Lowest level of an undecomino with attractive walls

· · A · ·
· · B C D
· E F G H
I J K · ·

In the union of these 11 unit squares, a particle has the energy ∫|∇ψ|² + ∮αψ², so that ∂ψ/∂n + αψ = 0 on the boundary. Here α = −0.5 on every wall. Bound the lowest eigenvalue λ, in the continuum. How does λ respond to a change of one wall?

Bounds are rounded outwards (lower ones down, upper ones up). Gaps come from the printed bounds.

A constant ψ gives λ ≤ (−0.5×18)/11 = −9/11. Along a straight run of squares, the energy per unit probability is at least the lowest level of an interval with the same length and end coefficients.

direction | runs | length | α at the ends | level ≥
along x | A | 1 | −0.5, −0.5 | −1.090
along x | BCD, IJK | 3 | −0.5, −0.5 | −0.436
along x | EFGH | 4 | −0.5, −0.5 | −0.360
along y | ABFK | 4 | −0.5, −0.5 | −0.360
along y | CG, DH, EJ | 2 | −0.5, −0.5 | −0.596
along y | I | 1 | −0.5, −0.5 | −1.090

No square's two runs are cheaper than I's, so slicing gives λ ≥ −1.526.

From above, try a piecewise bilinear ψ with these corner values:

 ·  · 13 13  ·  ·
 ·  ·  8  6  4  5
 ·  9  5  3  3  4
20  9  5  4  4  5
20 12  7  8  ·  ·

Summed over A to K, ∫|∇ψ|² = (226 + 78 + 34 + 12 + 96 + 16 + 6 + 12 + 564 + 160 + 58)/6 = 631/3 and ∫ψ² = (3712 + 1128 + 592 + 582 + 1812 + 658 + 444 + 582 + 8652 + 2530 + 1324)/36 = 5504/9. The integral of ψ² is 5221/3 where α = −0.5. So λ ≤ −11877/11008 ≤ −1.078.

Hersch's method gives each shared edge its own number p, and adds p∫ψ² over that edge to the energy on one side and −p∫ψ² on the other, which changes nothing in total. Each square then separates into intervals with these Robin coefficients at their ends (α at walls), and λ is at least the lowest square's level. The table gives each interval's two coefficients and its ground state, with rounded constants and coordinates measured within the square, and adds up the exact levels, each rounded down.

square | x ends: ground state | y ends: ground state | level ≥
A | (−0.5, −0.5): cosh(1.04x − 0.52) | (0.8, −0.5): sinh(0.302y + 0.40) | −1.090 − 0.091 = −1.181
B | (−0.5, 0.56): sinh(0.464(1−x) + 1.2) | (0.18, −0.8): cosh(0.974y + 0.19) | −0.216 − 0.949 = −1.165
C | (−0.56, 0): cosh(0.826(1−x)) | (0.13, −0.5): cosh(0.703y + 0.19) | −0.682 − 0.495 = −1.177
D | (0, −0.5): cosh(0.772x) | (0.02, −0.5): cosh(0.761y + 0.026) | −0.596 − 0.580 = −1.176
E | (−0.5, 0.54): sinh(0.476(1−x) + 1.4) | (−0.37, −0.5): cosh(0.971y − 0.40) | −0.228 − 0.943 = −1.171
F | (−0.54, 0.38): cosh(0.621(1−x) + 0.71) | (−0.53, −0.18): cosh(0.891(1−y) − 0.20) | −0.386 − 0.794 = −1.180
G | (−0.38, −0.04): cosh(0.684(1−x) − 0.059) | (−0.5, −0.13): cosh(0.841(1−y) − 0.16) | −0.469 − 0.707 = −1.176
H | (0.04, −0.5): cosh(0.751x + 0.053) | (−0.5, −0.02): cosh(0.782(1−y) − 0.026) | −0.564 − 0.612 = −1.176
I | (−0.5, 0.8): sinh(0.302(1−x) + 0.40) | (−0.5, −0.5): cosh(1.04y − 0.52) | −0.091 − 1.090 = −1.181
J | (−0.8, 0.37): cosh(0.917(1−x) + 0.43) | (−0.5, 0.37): cosh(0.574(1−y) + 0.77) | −0.841 − 0.329 = −1.170
K | (−0.37, −0.5): cosh(0.971x − 0.40) | (−0.5, 0.53): sinh(0.482(1−y) + 1.5) | −0.943 − 0.233 = −1.176

Hence λ ≥ −1.181, set by A and I. Subdividing tightens this. Each row below uses the optimal p on its grid for the lower bound, and Rayleigh–Ritz with piecewise biquadratic functions for the upper one. Graded parts grow as 1:3:5:… from both ends.

parts per side | numbers p | functions | lower | upper | gap/(−upper) | time
1 | 13 | 63 | −1.177 | −1.159 | 1.6% | 7 ms
2 equal | 70 | 213 | −1.1687 | −1.1614 | 0.63% | 20 ms
4 graded | 316 | 777 | −1.1646 | −1.1625 | 0.18% | 30 ms
8 graded | 1336 | 2961 | −1.16325 | −1.16271 | 0.046% | 0.1 s
16 graded | 5488 | 11553 | −1.16289 | −1.16274 | 0.013% | 0.6 s

With a single wall changed, the same two methods give these enclosures of λ, for seven of the twelve walls.

wall | α | lower | upper
left of I | −0.5 → 0 | −1.089 | −1.088
left of E | −0.5 → 0 | −1.122 | −1.121
left of AB | −0.5 → 0 | −1.137 | −1.135
right of DH | −0.5 → 0 | −1.154 | −1.153
bottom of GH | −0.5 → 0 | −1.152 | −1.151
right of K | −0.5 → 0 | −1.142 | −1.141
right of A | −0.5 → 0 | −1.142 | −1.141